Contact forces on a line: energy bounds for ABCD with masses 4 : 4 : 2 : 3

Particles on a continuous line, at zero total momentum, have H = Σpᵢ²/2mᵢ − Σgᵢⱼ δ(xᵢ − xⱼ), with ħ = 1, masses m_A = 4, m_B = 4, m_C = 2 and m_D = 3, and couplings g_AB = 4, g_AC = −1, g_AD = 2, g_BC = 2, g_BD = −1 and g_CD = 1. Bound the bottom E of the spectrum of ABCD, and test its stability.

Bounds given as decimals are rounded outwards (lower ones down, upper ones up), and decimal values of ε down. Percentages come from the printed numbers.

Pairs. If the kinetic energy is shared out as Σaᵢⱼpᵢⱼ², with pᵢⱼ conjugate to xᵢ − xⱼ, each attractive pair contributes at least −g²/4a. With μ the reduced mass, the naive a = 1/(6μ) drops the pairs' overall motion, and Hall and Post's a = (mᵢ + mⱼ)/(2μΣm) does not. Their optimized version also mixes spectators' momenta into each pᵢⱼ (particles are numbered alphabetically). Percentages are gaps to the best upper bound, relative to its size.
The attractive pairs AB, AD, BC and CD get a = (1/12, 7/72, 1/8, 5/36) and E ≥ −48 − 72/7 − 8 − 9/5 = −2383/35 (239%), or a = (2/13, 49/312, 9/52, 25/156) and E ≥ −26 − 312/49 − 52/9 − 39/25 ≥ −39.71 (98%). With p₁₂ = (p₁ − p₂)/2 − (1/17)p₃ + (7/85)p₄, p₁₄ = (p₁ − p₄)/2 + (3/8)p₂ + (13/71)p₃, p₂₃ = (p₂ − p₃)/2 + (163/401)p₁ + (217/802)p₄ and p₃₄ = (p₃ − p₄)/2 − (127/1030)p₁ − (1/10)p₂, the shares can be a = (0.2441, 0.2224, 0.2647, 0.1501), rounded down, and E ≥ −26.33 (31%).

Orderings. Cut space into the orderings of the particles, and split each contact's g into shares y and y′ for the two orderings that meet there. In one ordering, give the particles numbers u that step up by y from left to right. Completing the squares |∂ᵢΨ + 2mᵢuᵢΨ|², with Σmu shifted to 0, absorbs those shares and leaves the energy ε = −2[Σmu² − (Σmu)²/Σm], so E ≥ min ε. One choice is y = g/2. Another is Barta's, 2mᵢuᵢ = −∂ᵢ ln ψ for ψ = exp(−Σκᵢⱼ|xᵢ − xⱼ|) with κ = μg, and then ε is ψ's local energy. Mirror images are counted together.
Here κ = 8 (AB), −4/3 (AC), 24/7 (AD), 8/3 (BC), −12/7 (BD) and 6/5 (CD).
ordering | ε for y = g/2 | 2mu from ψ | its ε
ABCD | −639/13 | −212/21, 148/21, 2/15, 102/35 | −20.37
ABDC | −255/13 | −212/21, 148/21, 18/35, 38/15 | −20.60
ACBD | −37/13 | −212/21, −26/5, 260/21, 102/35 | −40.08
ACDB | −21/13 | −212/21, −26/5, 222/35, 188/21 | −36.23
ADBC | −93/13 | −212/21, 138/35, 76/21, 38/15 | −18.58
ADCB | −333/13 | −212/21, 138/35, −14/5, 188/21 | −27.31
BACD | −267/13 | −188/21, 124/21, 2/15, 102/35 | −15.80
BADC | −603/13 | −188/21, 124/21, 18/35, 38/15 | −16.03
BCAD | −109/13 | −188/21, 14/5, 68/21, 102/35 | −14.71
BDAC | −45/13 | −188/21, −222/35, 268/21, 38/15 | −38.69
CABD | −240/13 | −38/15, −268/21, 260/21, 102/35 | −42.54
CBAD | −720/13 | −38/15, −76/21, 68/21, 102/35 | −5.97
Halving is limited by CBAD, where u = (0, 1, 3, 4) and E ≥ −2[88 − 28²/13] = −720/13 (176%). Barta's choice is limited by CABD, and gives E ≥ −42.54 (112%).

Best shares. Maximizing min ε, with y + y′ ≥ g at each contact, is a convex problem, whose solution is rounded here. The last column compares its multipliers with the orderings' probabilities in the best one-term trial state, each rounded so that they add up to 1.
ordering | y | ε | probability
ABCD | 1.96, −0.26, 0.33 | −20.82 | 0.089 / 0.105
ABDC | 2.09, −0.71, 0.67 | −20.79 | 0.121 / 0.130
ACBD | −0.35, 2.26, −0.82 | −20.77 | 0.047 / 0.035
ACDB | −0.23, 2.04, −0.18 | −20.82 | 0.014 / 0.013
ADBC | 2.01, −0.29, 0.43 | −20.84 | 0.069 / 0.065
ADCB | 1.6, −1.04, 1.57 | −20.84 | 0.028 / 0.020
BACD | 2.04, −0.67, 0.62 | −20.78 | 0.092 / 0.109
BADC | 1.91, −0.13, 0.38 | −20.82 | 0.116 / 0.134
BCAD | 2.03, −0.33, 0.4 | −20.77 | 0.053 / 0.054
BDAC | −0.27, 2.13, −0.77 | −20.93 | 0.063 / 0.044
CABD | −0.65, 2.19, −0.73 | −20.77 | 0.160 / 0.116
CBAD | −0.03, 1.81, −0.01 | −20.84 | 0.148 / 0.175
So E ≥ −20.93, and with six decimals in y, E ≥ −20.81 (3.6%, 0.09 s).

Upper bounds. The state exp(−Σ c × gap between neighbours) is continuous if each rate c depends only on the two groups that the gap separates, and an ordering then has weight Π1/c, as does its mirror image.
Barta's ψ has c = 212/21 (A|BCD), 188/21 (B|ACD), 38/15 (C|ABD), 102/35 (D|ABC), 64/21 (AB|CD), 1606/105 (AC|BD) and 646/105 (AD|BC), and the weighted mean of its unrounded ε gives E ≤ −18.75. Rates (10, 9.7, 3, 3.7, 4.3, 13, 8.6) give −19.74, and a sum of six such terms gives −20.08 (3.0 s).

Result. The same method bounds the fragments, whose energies are the break-up thresholds. For the whole cluster, −20.81 ≤ E ≤ −20.08. The thresholds obey E(ABD) ≥ −18.11, E(ABC) ≥ −17.40, E(CD) + E(AB) ≥ −16.60 and E(BC) + E(AD) ≥ −6.10, and the rest are no lower than the last, so ABCD is stable by at least 1.9.